Casimir bounds for a Heisenberg magnet in a field on a graph of five sites and five bonds

Site i has spin sᵢ and spin vector Sᵢ (ħ = 1). Enclose the lowest eigenvalue E₀ of
  (a) H = S₁·S₂ + 3S₁·S₃ + 3S₂·S₃ + S₃·S₄ + 3S₄·S₅ − 3Σᵢ Sᵢᶻ, with all spins 1/2
  (b) H = S₁·S₂ + S₁·S₃ + S₂·S₃ + S₃·S₄ + S₄·S₅ − Σᵢ Sᵢᶻ, with all spins 1/2

Bounds are rounded outwards (lower ones down, upper ones up). Percentages come from the rounded numbers as printed.

(a) Giving each term its own lowest eigenvalue, E₀ ≥ −63/4. Larger blocks can do better, and the addition of angular momenta solves some of them.

If the spins of two groups of sites add up to p ≥ q, the scalar product of their spin vectors is at least −q(p + 1). Two groups of sites whose spins add up to p and q have, at total spin S, a scalar product of at least [S(S+1) − p(p+1) − q(q+1)]/2. When a block's field μ equals one of its allowed values of S, S(S+1)/2 − μS is least there. Allowing single bonds to take shares of the field, write H as the sum of the left sides in
  −S₂ᶻ ≥ −1/2
  S₁·S₂ − (S₁ + S₂)ᶻ ≥ (2 − 2·(3/4))/2 − 1 = −3/4
  S₁·S₃ ≥ −(1/2)·(3/2) = −3/4
  2[S₁·S₃ − (S₁ + S₃)ᶻ] ≥ 2[(2 − 2·(3/4))/2 − 1] = −3/2
  2S₂·S₃ ≥ −2·(1/2)·(3/2) = −3/2
  S₂·S₃ − (S₂ + S₃)ᶻ ≥ −3/4
  S₃·S₄ ≥ −3/4
  3[S₄·S₅ − (S₄ + S₅)ᶻ] ≥ 3[(2 − 2·(3/4))/2 − 1] = −9/4
The shared terms add up: −1 − 1 − 1 = −3 for S₂ᶻ; −1 − 2 = −3 for S₁ᶻ; 1 + 2 = 3 for S₁·S₃; −2 − 1 = −3 for S₃ᶻ; 2 + 1 = 3 for S₂·S₃. So E₀ ≥ −35/4 = −8.75.

Allowing stars (a site with some of its neighbours), write H as the sum of the left sides in
  S₁·S₂ − (S₁ + S₂)ᶻ ≥ −3/4
  S₁·S₃ − (S₁ + S₃)ᶻ ≥ −3/4
  S₂·S₃ − (S₂ + S₃)ᶻ ≥ −3/4
  3[S₄·S₅ − (S₄ + S₅)ᶻ] ≥ −9/4
  (1/3)S₃·(S₁ + S₂) ≥ −(1/3)·(1/2)·2 = −1/3
  (2/3)[S₃·(S₁ + S₂) − (3/2)(S₁ + S₂ + S₃)ᶻ] ≥ (2/3)[(15/4 − 3/4 − 2)/2 − 9/4] = −7/6
  S₃·(S₁ + S₂ + S₄) ≥ −(1/2)·(5/2) = −5/4
Here −1 − 1 − (2/3)·(3/2) = −3 for S₁ᶻ, S₂ᶻ, S₃ᶻ; 1 + 1/3 + 2/3 + 1 = 3 for S₁·S₃, S₂·S₃. So E₀ ≥ −29/4 = −7.25.

Over all pairs of a group with total spin S, Σ Sᵢ·Sⱼ = [S(S+1) − Σ sᵢ(sᵢ+1)]/2. Allowing fully connected groups, write H as the sum of the left sides in
  3[S₄·S₅ − (S₄ + S₅)ᶻ] ≥ −9/4
  S₃·(S₁ + S₂) − (3/2)(S₁ + S₂ + S₃)ᶻ ≥ (15/4 − 3/4 − 2)/2 − 9/4 = −7/4
  S₃·(S₁ + S₂ + S₄) ≥ −5/4
  S₁·S₂ + S₁·S₃ + S₂·S₃ − (3/2)(S₁ + S₂ + S₃)ᶻ ≥ (15/4 − 3·(3/4))/2 − 9/4 = −3/2
Here 1 + 1 + 1 = 3 for S₁·S₃, S₂·S₃; −1·(3/2) − 1·(3/2) = −3 for S₃ᶻ, S₁ᶻ, S₂ᶻ. So E₀ ≥ −27/4 = −6.75.

For an upper bound, take the state with
  S₁ + S₂ (spin 1) and S₃ coupled to spin 1/2 up, with scalar product −1 and ⟨S₁ᶻ⟩ = ⟨S₂ᶻ⟩ = 1/3, ⟨S₃ᶻ⟩ = −1/6
  S₄ᶻ = S₅ᶻ = 1/2
In a group of sites at its largest spin p, Sᵢ acts as sᵢ/p times the group's spin, and an inner bond gives sᵢsⱼ. The moments follow from a rule: if spins p and q are coupled to total spin S with Sᶻ = S, the first has the mean z component [S(S+1) + p(p+1) − q(q+1)]/(2S + 2). A bond between separate factors of the state gives ⟨Sᵢᶻ⟩⟨Sⱼᶻ⟩. This gives ⟨H⟩ = 1/4 + 3·(−1/2) + 3·(−1/2) + (−1/6)·(1/2) + 3·(1/2)·(1/2) − 3·(3/2) = −79/12 ≤ −6.5833.

Hence −6.75 ≤ E₀ ≤ −6.5833, a gap of 2.5% of the trial energy's depth below the spectrum's mean (at 0). Numerically (uncertified) E₀ ≈ −6.6744, so the upper bound has 55% of the slack.

(b) Term by term, E₀ ≥ −25/4.

Allowing single bonds to take shares of the field, write H as the sum of the left sides in
  (1/2)S₁·S₂ ≥ −(1/2)·(1/2)·(3/2) = −3/8
  (1/2)[S₁·S₂ − (S₁ + S₂)ᶻ] ≥ (1/2)[(2 − 2·(3/4))/2 − 1] = −3/8
  (1/2)S₁·S₃ ≥ −3/8
  (1/2)[S₁·S₃ − (S₁ + S₃)ᶻ] ≥ −3/8
  (1/2)S₂·S₃ ≥ −3/8
  (1/2)[S₂·S₃ − (S₂ + S₃)ᶻ] ≥ −3/8
  S₃·S₄ ≥ −3/4
  S₄·S₅ − (S₄ + S₅)ᶻ ≥ −3/4
Here 1/2 + 1/2 = 1 for S₁·S₂, S₁·S₃, S₂·S₃; −1/2 − 1/2 = −1 for S₁ᶻ, S₂ᶻ, S₃ᶻ. So E₀ ≥ −15/4 = −3.75.

Allowing stars, write H as the sum of the left sides in
  (5/7)[S₁·S₂ − (S₁ + S₂)ᶻ] ≥ (5/7)[(2 − 2·(3/4))/2 − 1] = −15/28
  (2/7)[S₁·S₃ − (S₁ + S₃)ᶻ] ≥ (2/7)[(2 − 2·(3/4))/2 − 1] = −3/14
  (2/7)[S₂·S₃ − (S₂ + S₃)ᶻ] ≥ −3/14
  (4/7)[S₄·S₅ − (S₄ + S₅)ᶻ] ≥ (4/7)[(2 − 2·(3/4))/2 − 1] = −3/7
  (1/7)S₁·(S₂ + S₃) ≥ −(1/7)·(1/2)·2 = −1/7
  (1/7)S₂·(S₁ + S₃) ≥ −1/7
  (4/7)S₃·(S₁ + S₂ + S₄) ≥ −(4/7)·(1/2)·(5/2) = −5/7
  (1/7)S₄·(S₃ + S₅) ≥ −1/7
  (2/7)[S₄·(S₃ + S₅) − (3/2)(S₃ + S₄ + S₅)ᶻ] ≥ (2/7)[(15/4 − 3/4 − 2)/2 − 9/4] = −1/2
Here 5/7 + 1/7 + 1/7 = 1 for S₁·S₂; −5/7 − 2/7 = −1 for S₁ᶻ, S₂ᶻ; 2/7 + 1/7 + 4/7 = 1 for S₁·S₃, S₂·S₃; −2/7 − 2/7 − (2/7)·(3/2) = −1 for S₃ᶻ; 4/7 + 1/7 + 2/7 = 1 for S₄·S₅, S₃·S₄; −4/7 − (2/7)·(3/2) = −1 for S₄ᶻ, S₅ᶻ. So E₀ ≥ −85/28 ≥ −3.0358.

Allowing fully connected groups, write H as the sum of the left sides in
  (1/2)[S₁·S₂ − (S₁ + S₂)ᶻ] ≥ −3/8
  (1/2)[S₄·S₅ − (S₄ + S₅)ᶻ] ≥ −3/8
  (1/2)S₃·(S₁ + S₂ + S₄) ≥ −(1/2)·(1/2)·(5/2) = −5/8
  (1/6)S₄·(S₃ + S₅) ≥ −(1/6)·(1/2)·2 = −1/6
  (1/3)[S₄·(S₃ + S₅) − (3/2)(S₃ + S₄ + S₅)ᶻ] ≥ (1/3)[(15/4 − 3/4 − 2)/2 − 9/4] = −7/12
  (1/6)[S₁·S₂ + S₁·S₃ + S₂·S₃] ≥ (1/6)(3/4 − 3·(3/4))/2 = −1/8
  (1/3)[S₁·S₂ + S₁·S₃ + S₂·S₃ − (3/2)(S₁ + S₂ + S₃)ᶻ] ≥ (1/3)[(15/4 − 3·(3/4))/2 − 9/4] = −1/2
Here 1/2 + 1/6 + 1/3 = 1 for S₁·S₂, S₄·S₅, S₁·S₃, S₂·S₃, S₃·S₄; −1/2 − (1/3)·(3/2) = −1 for S₁ᶻ, S₂ᶻ, S₄ᶻ, S₅ᶻ; −(1/3)·(3/2) − (1/3)·(3/2) = −1 for S₃ᶻ. So E₀ ≥ −11/4 = −2.75.

For an upper bound, take the state with
  S₁ + S₂ + S₄ (spin 3/2) and S₃ coupled to spin 1 up, with scalar product −5/4 and ⟨S₁ᶻ⟩ = ⟨S₂ᶻ⟩ = ⟨S₄ᶻ⟩ = 5/12, ⟨S₃ᶻ⟩ = −1/4
  S₅ᶻ = 1/2
This gives ⟨H⟩ = 1/4 − 5/12 − 5/12 − 5/12 + (5/12)·(1/2) − 3/2 = −55/24 ≤ −2.2916.

Hence −2.75 ≤ E₀ ≤ −2.2916, a gap of 20% of the trial energy's depth below the spectrum's mean (at 0). Numerically E₀ ≈ −2.3350, so the lower bound has 91% of the slack.